2 particles with the Coulomb repulsion 1/r in a periodic 2D cell

2 identical classical particles lie in a periodic cell of area 2, which is a 1 : √3 rectangle. They and their images interact by v(r) = 1/r, in a uniform neutralizing background. Enclose e₀, the least value of the energy per particle e.

Bounds, including the one on the difference from the infinite crystal, are rounded outwards (lower ones down, upper ones up). Gaps come from the printed bounds.

The edges are 1.075, 1.861, and the wave exp(2πik·x) with indices (n₁ n₂) has k² = q/3.464, where q = 3n₁² + n₂². Take Ewald's split v = s + w with s = erfc(√π r)/r, and let a hat denote the Fourier transform. Then e = b + ½ Σ s(r) + ½ Σ m ŵ(k). The first sum is over a particle's partners and images, averaged over particles, and the second over k ≠ 0, with m = |Σ exp(2πik·x)|²/4. The constant is b = [−ŝ(0) − w(0)]/2 = −2. Both sums are nonnegative, and a particle's own images give 0.00658, so e₀ ≥ −1.9935.

A Bravais lattice fits if its reciprocal basis has integer indices with determinant ±2. The best found are:
basis | q | first three r (partners) | ½ Σ s | ½ Σ m ŵ | e, at most
(1 1) (0 2) | 4, 4 | 1.075 (6), 1.861 (6), 2.149 (6) | 0.0197421053 | 0.0197421053 | −1.960515789
(1 0) (0 2) | 3, 4 | 0.931 (2), 1.075 (2), 1.422 (4) | 0.02823 | 0.02823 | −1.9435
(0 1) (2 0) | 1, 12 | 0.537 (2), 1.075 (2), 1.612 (2) | 0.33801 | 0.33801 | −1.323
None of 303 numerical descents beats the first.

Following Delsarte and Yudin, move a function g(x) = Σ g_k cos(2πk·x)/2 from the first sum to the second. Both stay nonnegative if g lies below s summed over images and g_k ≥ −ŵ(k), and the bound rises by [g₀ − g(0)]/2. Linear programs find g, and Taylor bounds on boxes prove the inequality. Gaps are relative to the 0.0395 between b and the upper bound. Unused waves have g_k = 0, so their ½ Σ m ŵ is dropped, which is listed for the best trial on the same scale. The relaxed (dual) optimum can give an unused wave an impossible m ≤ −0.002, and the first with k² < 5.5 is named.
q up to | waves | lower bound | gap | dropped | violated | seconds
1 | 2 | −1.9803 | 50% | 50% | – | 0.04
3 | 4 | no gain | – | 50% | – | 0.04
7 | 14 | −1.96052088 | 0.013% | under 0.1% | – | 0.04 (second of two passes)
9 | 16 | no gain | – | under 0.1% | – | 0.04
16 | 32 | −1.960515808 | 4.8×10⁻⁵% | under 0.1% | – | 0.05 (second of two passes)
So −1.960515808 ≤ e₀ ≤ −1.960515789. The smallest gaps also reflect the solver's tolerance, which tightens from row to row.

Some waves of the best certificate, with m averaged over those related by symmetry (uncertified; 0 means zero within the solvers' tolerance):
indices | number | q | k | ŵ | ŵ + g_k | m, relaxed | m, trial
(0 1) | 2 | 1 | 0.537 | 0.331 | 0.0026 | 0 | 0
(1 0) | 2 | 3 | 0.931 | 0.0211 | 0.00037 | 0 | 0
(0 2) | 2 | 4 | 1.075 | 0.00658 | 0 | 1 | 1
(1 1) | 4 | 4 | 1.075 | 0.00658 | 0 | 1 | 1
(1 2) | 4 | 7 | 1.422 | 0.000258 | 0.00017 | 0 | 0
(0 3) | 2 | 9 | 1.612 | 3.31×10⁻⁵ | 0.00065 | 0 | 0
(1 3) | 4 | 12 | 1.861 | 1.66×10⁻⁶ | 0 | 1 | 1
(2 0) | 2 | 12 | 1.861 | 1.66×10⁻⁶ | 0 | 1 | 1
(2 1) | 4 | 13 | 1.937 | 6.19×10⁻⁷ | 0.00010 | 0 | 0

The infinite triangular crystal has e = −1.960515789. The trial matches that, and nothing in this cell is more than 1.9×10⁻⁸ lower.